Freezing one spin at a time: a lower bound for an 11-site piece of the triangular lattice in the attractive Hubbard model

The sites, with one orbital each, lie on a triangular grid:

     1       2
       3   4   5
 6   7   8   9
  10  11

The 18 nearest-neighbour bonds are 3–4–5, 6–7–8–9, 10–11, 1–3, 2–4, 2–5, 3–7, 3–8, 4–8, 4–9, 5–9, 6–10, 7–10, 7–11 and 8–11. The Hamiltonian is H = −t Σ hᵢⱼ + U Σ nᵢ↑nᵢ↓, where hᵢⱼ = Σσ (c†ᵢσ cⱼσ + h.c.) hops along a bond. Here t = −1 and U = −4, so energies are in units of |t|.

We bound E₀, the lowest energy of this finite lattice model with 10 electrons, from below using only 11×11 matrices.

Bounds are rounded outwards (lower ones down, upper ones up), unless marked “about”. Gaps and percentages come from the printed numbers.

The one-electron levels are −2.142, −2, −1.562, −1.147, −1, −0.294, 0, 0.607, 1.211, 2.562 and 3.765, so 10 free electrons close a shell below a gap of 0.706. Minimizing the one-body part and the interaction separately gives about −35.70. From above, the best determinant found gives −27.197 and a Lanczos vector of spin 0 over 213,444 determinants gives E₀ ≤ −28.317, a correlation energy of 1.120.

Every multiplet has a state with five electrons of each spin. Write H = H↑ + H↓, where H↑ has the up spins' one-body terms and half of the interaction. The down electrons don't move in H↑ (a Falicov–Kimball model), so its minimum is found by freezing them on five sites, lowering those by 2, and filling the lowest five levels. H↓ has the same minimum. There are 462 patterns, in 242 symmetry classes, and all were bounded in interval arithmetic in 0.01 s. These are the lowest eight and the highest two. A bond is cut if just one of its ends holds a frozen electron.

frozen on | equivalent patterns | bonds cut | moving electrons there | energy ≥
{4, 5, 7, 8, 10} | 1 | 13 | 3.92 | −14.7985
{3, 4, 5, 7, 10} | 1 | 12 | 3.82 | −14.5587
{4, 5, 6, 7, 8} | 2 | 12 | 3.87 | −14.5144
{3, 4, 7, 9, 10} | 2 | 12 | 3.88 | −14.4409
{4, 7, 8, 9, 10} | 2 | 11 | 3.81 | −14.4379
{3, 4, 5, 8, 10} | 2 | 12 | 3.78 | −14.4302
{4, 5, 6, 8, 10} | 2 | 12 | 3.77 | −14.3542
{3, 4, 5, 7, 8} | 2 | 10 | 3.62 | −14.3465
{1, 3, 6, 9, 10} | 2 | 9 | 3.28 | −13.1989
{1, 2, 3, 5, 9} | 2 | 7 | 3.46 | −13.0720

With {4, 5, 7, 8, 10} frozen, the filled levels are −3.874, −3, −2.930, −2.562 and −2.433, and the next is −0.637. Before rounding, the filled levels add up to the table's first energy, so E₀ ≥ 2×(−14.7985) = −29.5970. That closes 83% of the distance from −35.70 to the upper bound and leaves 114% of the correlation energy.

Nothing yet makes the frozen and the moving electrons share one density, as the two spins do at Sᶻ = 0 in any multiplet. Adding Σ wᵢ(nᵢ↑ − nᵢ↓) to H↑ and subtracting it from H↓ leaves H unchanged, and keeps the halves mirror images. A moving electron now pays wᵢ and a frozen one −wᵢ. The table gives mean densities per spin and site for the pattern above, each rounded on its own, and tuned values of w, with w₁ = 0.

equivalent sites | frozen | moving | trial state | w
1 | 0 | 0.03 | 0.06 | 0
2, 6 | 0 | 0.19 | 0.29 | −0.29
3 | 0 | 0.25 | 0.43 | −0.47
4, 7 | 1 | 0.77 | 0.71 | −0.92
5, 10 | 1 | 0.81 | 0.67 | −0.76
8 | 1 | 0.76 | 0.64 | −0.69
9, 11 | 0 | 0.21 | 0.28 | −0.31

lowest patterns now | bonds cut | filled levels' sum ≥ | Σw over the pattern | energy ≥
{4, 5, 7, 8, 10} | 13 | −18.3682 | −4.05 | −14.3182
{1, 4, 7, 9, 11} | 13 | −16.7765 | −2.46 | −14.3165
{3, 5, 6, 8, 9} | 11 | −16.8364 | −2.52 | −14.3164
{3, 4, 7, 9, 11} | 12 | −17.2457 | −2.93 | −14.3157
{3, 4, 6, 9, 10} | 11 | −17.0644 | −2.75 | −14.3144
{2, 3, 5, 6, 8} | 12 | −16.8125 | −2.5 | −14.3125

So E₀ ≥ 2×(−14.3182) = −28.6364, and the gap shrinks by 75%, to 29% of the correlation energy. For other U and electron numbers N the same steps give:

U | N | a lowest pattern at w = 0 | bonds cut | E₀ ≥ | with tuned w | E₀ ≤ (determinant)
0.5 | 10 | {1, 2, 6, 9, 11} | 11 | −14.939 | −14.524 | −14.467
2 | 10 | {1, 2, 6, 9, 11} | 11 | −13.013 | −11.805 | −10.854
4 | 10 | {1, 2, 6, 9, 11} | 11 | −11.144 | −9.790 | −7.447
8 | 10 | {1, 2, 6, 9, 11} | 11 | −8.987 | −8.035 | −5.109
16 | 10 | {1, 2, 5, 6, 10} | 7 | −7.721 | −6.914 | −4.152
−4 | 4 | {3, 8} | 7 | −12.774 | −12.362 | −11.467
−4 | 6 | {4, 7, 8} | 11 | −18.755 | −18.098 | −17.080
−4 | 8 | {4, 5, 7, 8} | 12 | −24.191 | −23.550 | −22.140
−4 | 12 | {1, 4, 5, 7, 8, 10} | 14 | −33.994 | −33.205 | −31.515
−4 | 14 | {2, 3, 4, 6, 7, 9, 11} | 12 | −37.539 | −37.387 | −35.279
−4 | 16 | {1, 2, 4, 6, 7, 8, 9, 11} | 10 | −40.993 | −40.685 | −39.014